Replacing an exponential by a rational function for an exponential well in four dimensions

(a) A particle in four dimensions has H = −∇² + V with V = 1/r − 40e^(−r) (ħ²/2m = 1). E₀ is its lowest energy with angular momentum ℓ = 2. Enclose E₀ using only rational arithmetic for the lower bound.
(b) As in (a), with V = 2/r − 40e^(−r).

Bounds are rounded outwards (lower ones down, upper ones up). Gaps and percentages come from the rounded numbers as printed.

(a) Writing ψ = r²Yf(r), with Y a spherical harmonic, makes f a radial function in 8 dimensions, with ∇²f = f″ + 7f′/r and weight r⁷.

For real W(r), integrating ‖f′ + Wf‖² by parts gives H = A†A + U, with A = d/dr + W and U = V + div W − W², where div W = W′ + 7W/r (it is enough to treat f that vanish near r = 0). As A†A ≥ 0, E₀ ≥ inf U, and a number lies under U if the difference can be written with no negative term. Cutting the series of e^r makes the well deeper, so V may be replaced by a rational function under it.

With V ≥ 1/r − 40/(1 + r) and W = 2,
  div W − W² = −2(2r − 7)/r
  r(r + 1)(U + 41/4) = 25r²/4 − 75r/4 + 15 = (25/4)(r − 3/2)² + 15/16 ≥ 0
so E₀ ≥ −41/4 = −10.25.

With V ≥ 1/r − 40/(1 + r + r²/2) and W = 2,
  div W − W² = −2(2r − 7)/r
  r(r² + 2r + 2)(U + 21/4) = 5r³/4 + 35r²/2 − 95r/2 + 30 = (5/4)r(r − 1)² + 20(r − 39/32)² + 75/256 ≥ 0
so E₀ ≥ −21/4 = −5.25.

With V ≥ 1/r − 40/(1 + r + r²/2 + r³/6) and W = 2,
  div W − W² = −2(2r − 7)/r
  r(r³ + 3r² + 6r + 6)(U + 101/25) = r⁴/25 + 378r³/25 + 1131r²/25 − 3744r/25 + 90 = (r − 1)²(r²/25 + 76r/5 + 41/25) + (1849/25)(r − 47/43)² ≥ 0
so E₀ ≥ −101/25 = −4.04.

Upper bound. With the true V, f = e^(−ar) has ⟨H⟩ = a² + 2a/7 − 40(2a/(2a + 1))⁸, least near a = 2.39. For a = 5/2, E₀ ≤ 25/4 + 5/7 − 40(5/6)⁸ < −2.338.

So −4.040 ≤ E₀ ≤ −2.338, a gap of 29% of the kinetic energy (5.86). Numerically (uncertified) E₀ ≈ −2.4081. On the same scale the lower bounds −10.250, −5.250 and −4.040 miss it by 134%, 48% and 28%, and the upper by 1.2%.

(b) With V ≥ 2/r − 40/(1 + r) and W = 2,
  div W − W² = −2(2r − 7)/r
  r(r + 1)(U + 19/2) = 11r²/2 − 37r/2 + 16 = (11/2)(r − 37/22)² + 39/88 ≥ 0
so E₀ ≥ −19/2 = −9.5.

With V ≥ 2/r − 40/(1 + r + r²/2) and W = 2,
  div W − W² = −2(2r − 7)/r
  r(r² + 2r + 2)(U + 31/7) = 3r³/7 + 118r²/7 − 330r/7 + 32 = (r − 4/3)²(3r/7 + 18) + 2r/21 ≥ 0
so E₀ ≥ −31/7 > −4.429.

With V ≥ 2/r − 40/(1 + r + r²/2 + r³/6) and W = 9/5,
  div W − W² = −9(9r − 35)/(25r)
  r(r³ + 3r² + 6r + 6)(U + 11/3) = 32r⁴/75 + 397r³/25 + 1159r²/25 − 3746r/25 + 438/5 = r(r − 1)²(32r/75 + 251/15) + (397/5)(r − 21/20)² + r/6 + 123/2000 ≥ 0
so E₀ ≥ −11/3 > −3.667.

Upper bound. With the true V, f = e^(−ar) has ⟨H⟩ = a² + 4a/7 − 40(2a/(2a + 1))⁸, least near a = 2.29. For a = 7/3, E₀ ≤ 49/9 + 4/3 − 40(14/17)⁸ < −1.684.

So −3.667 ≤ E₀ ≤ −1.684, a gap of 37% of the kinetic energy (5.40). Numerically (uncertified) E₀ ≈ −1.7328. On the same scale the lower bounds −9.500, −4.429 and −3.667 miss it by 144%, 50% and 36%, and the upper by 0.90%.